Closed-walk bounds for the Γ-matrix Kitaev model on a bond-depleted triangular lattice, K = (1, 1, 3)

Spins 3/2, each with five anticommuting Hermitian matrices Γ that square to 1, sit on an infinite triangular lattice with 2/9 of its bonds removed. Its 2D cell has three sites (A1, A2, B), and B(1,−1) is B shifted by (1,−1) cells. Each cell's seven bonds form three symmetry classes:
class 1, K₁ = 1: A1–B, A1–B(1,−1), A2–B, A2–B(1,−1) (making one-dimensional strands)
class 2, K₂ = 1: A1–A2(−1,0), A1–A2(0,−1) (making chains)
class 3, K₃ = 3: A1–A2 (making dimers)
A site uses a different Γ for each of its bonds in H = Σ K ΓᵢΓⱼ. Bound the ground-state energy per site, e, without assuming a flux sector.

Bounds are rounded outwards (lower ones down, upper ones up). Gaps come from the printed bounds.

Kitaev's mapping turns H into free Majorana fermions with conserved bond signs uᵢⱼ = −uⱼᵢ = ±1. For the best signs, e = −⟨|ε|⟩/2, averaged over the eigenvalues ε of Mᵢⱼ = iKuᵢⱼ. Row sums show |ε| ≤ 7. The moments μₙ = ⟨εⁿ⟩ count closed walks, and odd loops cancel against their reverses. Let w₁, w₂, w₃, w₄, w₅, w₆ be the mean product of iu around these loops, from −1 (π flux) to 1:
w₁: A1–A2(−1,0)–B(0,−1)–A2(0,−1), two squares a cell
w₂: A1–B–A2–B(1,−1), one square a cell
w₃: A1–A2–A1(1,0)–A2(1,−1)–A1(1,−1)–B(1,−1), two hexagons a cell
w₄: A1–A2–A1(1,0)–A2(1,−1)–A1(1,−1)–A2(0,−1), one hexagon a cell
w₅: A1–B–A2–B(1,−1)–A1(1,−1)–A2(0,−1), four hexagons a cell
w₆: A1–A2(−1,0)–B(0,−1)–A2(0,−1)–A1(1,−1)–B(1,−1), two hexagons a cell
With ΣK² = 13 at A1 and 4 at B,
  μ₂ = 10
  μ₄ = 178 + (16/3)w₁ + (8/3)w₂
  μ₆ = 3598 + 312w₁ + 84w₂ + 72w₃ + 36w₄ + 16w₅ + 8w₆
  μ₈ = 78186 + 12480w₁ + 2448w₂ + 4320w₃ + 2688w₄ + (2944/3)w₅ + (1760/3)w₆ + 944v
where −1 ≤ v ≤ 1 averages the 43 further loops a cell that 8 steps can trace.

Cauchy–Schwarz gives e ≥ −√μ₂/2 ≥ −1.5812. An even polynomial that touches t = |ε| from above at 2 and 9/2 uses more:
  66420 + 26365t² − 920t⁴ + 16t⁶ − 79092t = (t − 2)²(2t − 9)²(205 + 52t + 4t²) ≥ 0.
Averaging gives 79092⟨|ε|⟩ ≤ 223878 + (256/3)w₁ − (3328/3)w₂ + 1152w₃ + 576w₄ + 256w₅ + 128w₆, which is at most 681554/3, at w₁ = 1, w₂ = −1, w₃ = 1, w₄ = 1, w₅ = 1 and w₆ = 1. So e ≥ −340777/237276 > −1.4363.

For a trial sector, take u = 1 along each bond as listed, but −1 on A2–B(1,−1), A1(0,1)–B(1,0) and A1(0,1)–A2(−1,1), repeated by (1,0) and (1,−2). Then w₁ = −1, w₂ = −1, w₃ = 1, w₄ = −1, w₅ = 1 and w₆ = 1, and this sector has μ₄ = 170 and μ₆ = 3262. Hölder's inequality gives e ≤ −√(μ₂³/μ₄)/2 ≤ −1.2126, and polynomials under |ε| of degree 8 and 60 give −1.3063 and −1.3775. An uncertified band sum is −1.3776.

Any even polynomial above |ε| on [0, 7] bounds e from below once every loop is given its worst flux. A linear program picks one of each degree, and Sturm's theorem checks it. The last two columns describe the uncertified optimum, and like the gap they use the loop relations.
degree | loop types | e ≥ | with loop relations | relative gap to −1.3775 | touches at t | w₁, w₂, w₃, w₄
2 | 0 | −1.5812 | −1.5812 | 15% | 3.2 | –
4 | 2 | −1.5233 | −1.5233 | 11% | 2.9, 7.0 | −1, −1
6 | 6 | −1.4344 | −1.4303 | 3.8% | 1.9, 4.8 | 1, −1, 1, 1
8 | 24 | −1.4236 | −1.4177 | 2.9% | 1.7, 4.5, 7.0 | 0.44, −1, 1, 0.44
10 | 114 | −1.4050 | −1.3927 | 1.1% | 1.1, 3.6, 4.9 | −0.55, −1, 1, −0.55
Loops of types 1 and 3 merge into one of type 4, whose sign is their product. That relation requires −w₁ + w₃ + w₄ ≤ 1. Without the relations, the optimum at degree 10 has w₁ = −1, w₃ = 1 and w₄ = 0.45, which makes the left side 2.45.

The best lower bound is the table's entry for degree 10 with loop relations, from a separate polynomial that isn't printed. So −1.3927 ≤ e ≤ −1.3775. At degree 10 with the loop relations, w₂ ≥ 0.1 would force e ≥ −1.3773, so over 45% of those squares have π flux. The 0.0152 between the bounds is too wide for this energy argument to fix the sign of w₁, w₂ or w₃. Only w₁, w₂ and w₃ were tested in this way.